A ladder of bounds on the lowest ¹A₁, ³A₁ and ³E levels of BeH₃⁵⁺ (regular tetrahedron, R = 0.8 bohr)

Two electrons move in the continuum around fixed nuclei: Be, H(1), H(2) and H(3) form a regular tetrahedron of edge R, where R = 0.8. In atomic units Ĥ = h₁ + h₂ + 1/r₁₂, with h = −∇²/2 − 4/r_Be − 1/r_H(1) − 1/r_H(2) − 1/r_H(3). Energies omit the nuclear repulsion, 3·1/0.8 + 3·4/0.8 = 18.75. The point group is C3v, with Be at (0, 0, 0.28), H(1) at (0.46, 0, −0.37), H(2) at (−0.23, 0.40, −0.37) and H(3) at (−0.23, −0.40, −0.37). In each of the sectors ¹A₁ (totally symmetric), ³A₁ and ³E (transforming like x), the levels are E₀ ≤ E₁ ≤ …, with each multiplet counted once. Enclose E₀.

Bounds are rounded outwards (lower ones and ρ down, upper ones up). Percentage gaps come from the printed numbers.

The simplest bound unites the centres. With the hydrogen-like g_A = −∇²/2 − 7/r_A, h = (4/7)g_Be + (1/7)g_H(1) + (1/7)g_H(2) + (1/7)g_H(3), so dropping the repulsion and filling each g's shells gives at least −49 for singlets (1s²) and −30.625 for triplets (1s 2s). The states of h below −1.15 are counted by the eigenvalues above 1 of its Birman–Schwinger kernel. Expanding that in 2024 Sturmians, with a bound on the rest, shows that eigenvalue number 31 is at most 0.938, so there are only 30: 11×a₁ + 9×e + a₂. Gaussian orbitals |i⟩ approximate those, and 4×a₁ + 3×e more allow for correlation. Bounds on their residuals prove h ≥ Σ eᵢ|i⟩⟨i| − 1.15(1 − P), where P projects on all 40. These are the main ones used below, with their radius about the centre of charge, their mean inverse distance from each kind of centre (which shows where they sit) and their e:

orbital | √⟨r²⟩ | ⟨1/r_Be⟩ | ⟨1/r_H(1)⟩ | e
1a₁ | 0.484 | 3.94 | 1.33 | −11.847
2a₁ | 0.840 | 1.56 | 1.58 | −6.153
1e | 0.974 | 1.27 | 1.21 | −5.057
3a₁ | 1.36 | 1.20 | 0.76 | −4.056
4a₁ | 1.7 | 0.80 | 0.81 | −2.823
2e | 1.6 | 0.81 | 0.80 | −2.783
5a₁ | 1.9 | 0.72 | 0.68 | −2.629
3e | 1.7 | 0.71 | 0.72 | −2.611
4e | 2.2 | 0.63 | 0.60 | −2.384

¹A₁ has 15·16/2 (a₁⊗a₁) + 12·13/2 (e⊗e) + 1·2/2 (a₂⊗a₂) = 199 configurations. ³A₁ has 15·14/2 (a₁⊗a₁) + 12·11/2 (e⊗e) = 171 configurations. ³E has 15·12 (a₁⊗e) + 12·11/2 (e⊗e) + 12·1 (e⊗a₂) = 258 configurations. Without repulsion a configuration has its bare energy, the sum of its e. A state with an electron outside P is only known to lie above −11.847 − 1.15 = −12.997, a ceiling on every bound from these orbitals. Bazley's projection restores part of the repulsion: by Cauchy–Schwarz, 1/r₁₂ is at least the operator that is (Q r₁₂ Q)⁻¹ on a set Q of configurations and 0 elsewhere, so that replacement lowers every level.

Alone in Q, a configuration is lifted by 1/⟨r₁₂⟩, which is less than its true ⟨1/r₁₂⟩, while the others stay at their bare energies. The lowest few are:

sector | configuration | bare | ⟨r₁₂⟩ | bare + 1/⟨r₁₂⟩ | ⟨1/r₁₂⟩
¹A₁ | (1a₁)² | −11.847 − 11.847 = −23.694 | 0.5502 | −21.88 | 2.47
¹A₁ | 1a₁ 2a₁ | −11.847 − 6.153 = −18.000 | 0.8933 | −16.88 | 1.55
¹A₁ | 1a₁ 3a₁ | −11.847 − 4.056 = −15.903 | 1.237 | −15.09 | 1.13
¹A₁ | 1a₁ 4a₁ | −11.847 − 2.823 = −14.670 | 1.717 | −14.09 | 0.791
³A₁ | 1a₁ 2a₁ | −11.847 − 6.153 = −18.000 | 1.019 | −17.02 | 1.14
³A₁ | 1a₁ 3a₁ | −11.847 − 4.056 = −15.903 | 1.274 | −15.12 | 0.926
³A₁ | 1a₁ 4a₁ | −11.847 − 2.823 = −14.670 | 1.730 | −14.09 | 0.713
³A₁ | 1a₁ 5a₁ | −11.847 − 2.629 = −14.476 | 1.820 | −13.93 | 0.661
³E | 1a₁ 1e | −11.847 − 5.057 = −16.904 | 1.057 | −15.96 | 1.11
³E | 1a₁ 2e | −11.847 − 2.783 = −14.630 | 1.526 | −13.97 | 0.780
³E | 1a₁ 3e | −11.847 − 2.611 = −14.458 | 1.660 | −13.86 | 0.704
³E | 1a₁ 4e | −11.847 − 2.384 = −14.231 | 2.112 | −13.76 | 0.589

With Q made of all configurations of the lowest orbitals (36 s in all), each sector's first two levels are bounded as follows:

orbitals | size of Q in ¹A₁ | E₀ ≥ | E₁ ≥ | size of Q in ³A₁ | E₀ ≥ | E₁ ≥ | size of Q in ³E | E₀ ≥ | E₁ ≥
1 | 1 | −21.877 | −18.000 | 0 | −18.000 | −15.903 | 0 | −16.904 | −14.630
2 | 3 | −21.824 | −16.830 | 1 | −17.019 | −15.903 | 0 | −16.904 | −14.630
4 | 4 | −21.812 | −16.824 | 1 | −17.019 | −15.903 | 2 | −15.956 | −14.630
5 | 7 | −21.773 | −16.820 | 3 | −17.007 | −15.111 | 3 | −15.947 | −14.630
8 | 13 | −21.765 | −16.784 | 7 | −16.988 | −15.111 | 9 | −15.941 | −14.458
13 | 25 | −21.755 | −16.767 | 16 | −16.980 | −15.104 | 26 | −15.914 | −13.969
18 | 51 | −21.742 | −16.755 | 38 | −16.972 | −15.081 | 50 | −15.911 | −13.951
30 | 112 | −21.734 | −16.750 | 91 | −16.969 | −15.072 | 144 | −15.903 | −13.946
34 | 147 | −21.710 | −16.687 | 123 | −16.944 | −15.069 | 185 | −15.899 | −13.923
40 | 199 | −21.541 | −16.610 | 171 | −16.910 | −15.028 | 258 | −15.849 | −13.918

For a normalized ψ of K symmetrized correlated Gaussians, λ = ⟨Ĥ⟩ is an upper bound and r = (Ĥ − λ)ψ is the residual. If λ < ρ ≤ E₁, then (Ĥ − E₀)(Ĥ − ρ) ≥ 0, which gives Temple's E₀ ≥ λ − ‖r‖²/(ρ − λ). Even with half its kinetic energy, h is certified to stay above −21. So with T the electrons' kinetic energy and any s > 0, Ĥ + c ≥ (T + s)/2 for c = 42 + s/2. Dividing the product by Ĥ + c discounts the residual's short wavelengths, and gives the weighted bound E₀ ≥ λ − μ(ρ + c)/(ρ − λ) for a certified μ ≥ 2⟨r|(T + s)⁻¹|r⟩. Both norms are rounded up far enough to cover the rounding of λ.

¹A₁ has ρ = −16.61, s = 10 and c = 47:

K | λ | ‖r‖² | μ | Temple's bound | weighted bound | seconds
2 | −21.017 | 117 | 0.724 | −47.6 | −26.010 | 0.2
4 | −21.260 | 80.3 | 0.222 | −38.6 | −22.711 | 0.4
8 | −21.347 | 40.9 | 0.0496 | −29.99 | −21.666 | 0.9
16 | −21.3658 | 22.4 | 0.00842 | −26.08 | −21.4197 | 2.0
32 | −21.36881 | 8.07 | 0.000868 | −23.07 | −21.37436 | 6.3
64 | −21.369136 | 3.47 | 6.86×10⁻⁵ | −22.099 | −21.369575 | 21
128 | −21.3691594 | 1.20 | 6.18×10⁻⁶ | −21.622 | −21.3691989 | 77

In the last row ρ − λ = 4.7591594, so the weighted bound subtracts 6.18×10⁻⁶·30.39/4.7591594 ≤ 0.0000395.

³A₁ has ρ = −15.028, s = 10 and c = 47:

K | λ | ‖r‖² | μ | Temple's bound | weighted bound | seconds
2 | −16.441 | 84.3 | 0.664 | −76.2 | −31.466 | 0.2
4 | −16.708 | 57.8 | 0.264 | −51.2 | −21.733 | 0.4
8 | −16.847 | 39.4 | 0.0871 | −38.6 | −18.378 | 0.8
16 | −16.885 | 19.3 | 0.0160 | −27.3 | −17.161 | 2.3
32 | −16.8914 | 8.89 | 0.00211 | −21.67 | −16.9277 | 6.6
64 | −16.89225 | 3.38 | 0.000194 | −18.71 | −16.89558 | 21
128 | −16.892319 | 1.16 | 2.16×10⁻⁵ | −17.515 | −16.892690 | 68

In the last row ρ − λ = 1.864319, so the weighted bound subtracts 2.16×10⁻⁵·31.972/1.864319 ≤ 0.000371.

³E has ρ = −13.918, s = 10 and c = 47:

K | λ | ‖r‖² | μ | Temple's bound | weighted bound | seconds
2 | −15.471 | 69.5 | 0.565 | −60.3 | −27.507 | 0.2
4 | −15.724 | 48.0 | 0.182 | −42.4 | −19.058 | 0.4
8 | −15.801 | 29.8 | 0.0572 | −31.7 | −16.806 | 1.1
16 | −15.825 | 15.6 | 0.0129 | −24.01 | −16.049 | 2.4
32 | −15.8299 | 4.99 | 0.00193 | −18.44 | −15.8633 | 6.4
64 | −15.83071 | 3.17 | 0.000303 | −17.49 | −15.83596 | 21
128 | −15.83081 | 1.91 | 7.10×10⁻⁵ | −16.830 | −15.83204 | 69

In the last row ρ − λ = 1.91281, so the weighted bound subtracts 7.10×10⁻⁵·33.082/1.91281 ≤ 0.00123.

Here are the lower bounds together. In brackets is each one's gap to the best upper bound, relative to the ionization energy (the ion's ground energy, from a separate trial function, less this level's upper bound: −11.846 + 21.369 = 9.523 for ¹A₁, −11.846 + 16.892 = 5.046 for ³A₁, −11.846 + 15.830 = 3.984 for ³E).

method | ¹A₁ | ³A₁ | ³E
united centres | −49 (290%) | −30.625 (272%) | −30.625 (371%)
bare | −23.694 (24%) | −18.000 (22%) | −16.904 (27%)
Bazley, one configuration | −21.877 (5.3%) | −17.019 (2.5%) | −15.958 (3.2%)
Bazley, 40 orbitals | −21.541 (1.8%) | −16.910 (0.35%) | −15.849 (0.46%)
Temple | −21.622 (2.7%) | −17.515 (12%) | −16.830 (25%)
weighted | −21.3691989 (0.00041%) | −16.892690 (0.0074%) | −15.83204 (0.031%)
E₀ ∈ | [−21.3691989, −21.3691594] | [−16.892690, −16.892319] | [−15.83204, −15.83081]

³A₁ − ¹A₁ is in [4.4764694, 4.4768799], and the first row whose bound on ³A₁ proves that order is "bare". ³E − ¹A₁ is in [5.5371194, 5.5383889], and the first row whose bound on ³E proves that order is "bare". Adding 18.75 for the centres puts ¹A₁ above −2.620, at least 10.977 above separated ground-state Be²⁺ + H⁺ + H⁺ + H⁺ (at most −(4 − 5/16)² ≤ −13.597, by a screened 1s² trial function). Adding 18.75 for the centres puts ³A₁ above 1.857, at least 10.357 above separated ground-state Be³⁺ + H + H⁺ + H⁺ (−8 − 1/2 = −8.5). The lowest triplet is ³A₁, as the same methods give ³E ≥ −15.83204 and at least −12.997 in every other sector. The last trial functions have these means, which are not bounds (Σ runs over the electrons, and equivalent centres are averaged):

state | kinetic energy | r₁₂ | 1/r₁₂ | Σ1/r_Be | Σ1/r_H(1)
¹A₁ | 13.601 | 0.617 | 2.175 | 7.271 | 2.688
³A₁ | 12.093 | 1.08 | 1.073 | 5.372 | 2.856
³E | 10.802 | 1.14 | 1.030 | 5.053 | 2.484